Entropy of the lattice gas with at most two particles to a bond on the triangular lattice

The infinite triangular lattice has a site at each integer (x,y). Bonds join sites that differ by (1,0), (0,1) or (1,−1). Each site holds n = 0 to 2 particles, and cᵢⱼ is 1 if nᵢ + nⱼ > 2 and otherwise 0. The Boltzmann weight has a factor (1 − cᵢⱼ) for each bond. Z sums these weights on a box of N sites with free boundaries. Bound p = lim (ln Z)/N, the entropy per site.

Bounds are rounded outwards (lower ones down, upper ones up). Gaps and percentages come from the printed numbers, unless stated otherwise.

Give the states 0, 1, 2 independent probabilities (1/2, 1/2, 0) on every site, which breaks no exclusion. No state has an entropy above p, so p ≥ 0.6931.

Order the sites by y, then x, and write the weight as a product of one factor W per site, which depends on that site and on a few earlier ones, its shield. Summing over the last site turns its W into a number R(shield), and so on backwards, so each site multiplies Z by between min R and max R. Moving a positive factor from some sites in one W to their translates in another leaves p unchanged, and can make R more even. Site 0 is the origin, and its shield is the first k of 1, 2, … = (−1,0), (1,−1), (0,−1), (2,−1), (3,−1), (−2,0), (4,−1), (−3,0), (5,−1), (−4,0). States that break an exclusion within the shield cannot occur, and are left out.

With nothing moved, only the sites that interact with site 0 matter.
With the exclusion already obeyed on 1–3 and 2–3, W = (1 − c₀₁)(1 − c₀₂)(1 − c₀₃), so R(000) = 3, R(002) = R(020) = R(120) = R(200) = R(210) = R(220) = 1, and otherwise R = 2.
Hence 1 ≤ e^p ≤ 3, and 0.000 ≤ p ≤ 1.099.

At k = 3, move factors from 1 to 0; 2 to 0; 3 to 0 and 2,3 to 0,1.
With the exclusion already obeyed on 1–3 and 2–3, W = (1 − c₀₁)(1 − c₀₂)(1 − c₀₃) · (9/10)^(−n₀n₁ + 3n₀² − n₁² + n₂n₃ − n₂² − n₃²), so R(000) = 2.011, R(001) = R(010) = R(011) = 1.921, R(002) = R(020) = R(200) = 1.524, R(100) = 2.011, R(101) = R(110) = R(111) = 2.235, R(120) = R(210) = 1.694, R(220) = 2.323.
Hence, rounding outwards, 1.524 ≤ e^p ≤ 2.324, and 0.421 ≤ p ≤ 0.844.

At k = 4, move factors from 3 to 0; 1 to 0; 2 to 0 and 1,2 to 0,4.
With the exclusion already obeyed on 1–3, 2–3 and 2–4, W = (1 − c₀₁)(1 − c₀₂)(1 − c₀₃) · (7/5)^(n₀ − n₀² − n₃ + n₃²) · (6/7)^(2n₀² − n₁² − n₂²) · (10/9)^(n₀n₄ − n₁n₂). The 31 sums run from R(0010) = 1 + 0.735 = 1.735 to R(2200) = 2.252.
Hence, rounding outwards, 1.734 ≤ e^p ≤ 2.252, and 0.550 ≤ p ≤ 0.812.

Next, arbitrary moved factors are optimized for each side separately, the lower one by a local search. The upper bound is then the Markov entropy decomposition, which replaces the entropy per site by that of a site given its shield. Gaps are relative to Δ ≈ 0.702, the midpoint of the best bounds.
k | shield states | p ≥ | p ≤ | gap/Δ | time
3 | 14 | 0.693 | 0.726 | 4.7% | 0.2 s
4 | 31 | 0.7010 | 0.7023 | 0.19% | 0.2 s
5 | 70 | 0.7011 | 0.7022 | 0.16% | 0.3 s
6 | 157 | 0.70144 | 0.70175 | 0.044% | 0.4 s
7 | 353 | 0.70145 | 0.70175 | 0.043% | 0.5 s
8 | 793 | 0.701514 | 0.701539 | 0.0036% | 1 s
9 | 1,782 | 0.701517 | 0.701532 | 0.0021% | 5 s
10 | 4,004 | 0.7015217 | 0.7015249 | 0.00046% | 24 s

Adding (2,−1) at k = 4 divides the gap by 25, while adding (4,−1) at k = 7 removes 3.2% of it. The table's lower bounds first beat the product state's at k = 4. The Bethe approximation, 0.70178, lies 0.036% of Δ above the best upper bound. At k = 7, the upper bound is 1.099 with nothing moved, 0.7504 with one-site factors, 0.70912 with pairs, 0.70187 with triples and 0.70175 with four-site factors, as with all factors. Leaving one site that doesn't interact with site 0 out of the k = 7 shield raises the unrounded upper bound by these shares of Δ: (2,−1) 3.4%, (3,−1) 0.041%, (−2,0) 0.060%, (4,−1) under 0.001%.

The local distribution that attains the k = 10 upper bound has, uncertified, ⟨nᵢ⟩ = 0.488, against 0.500 in the product state. With an added weight w^(nᵢ) for each site, w = 500/501 gives p ≤ 0.7005511 and w = 501/500 gives p ≤ 0.7024997. As p is convex in ln w, with slope ⟨nᵢ⟩, chords to p ≥ 0.7015217 prove 0.4857 ≤ ⟨nᵢ⟩ ≤ 0.4895, averaged over sites.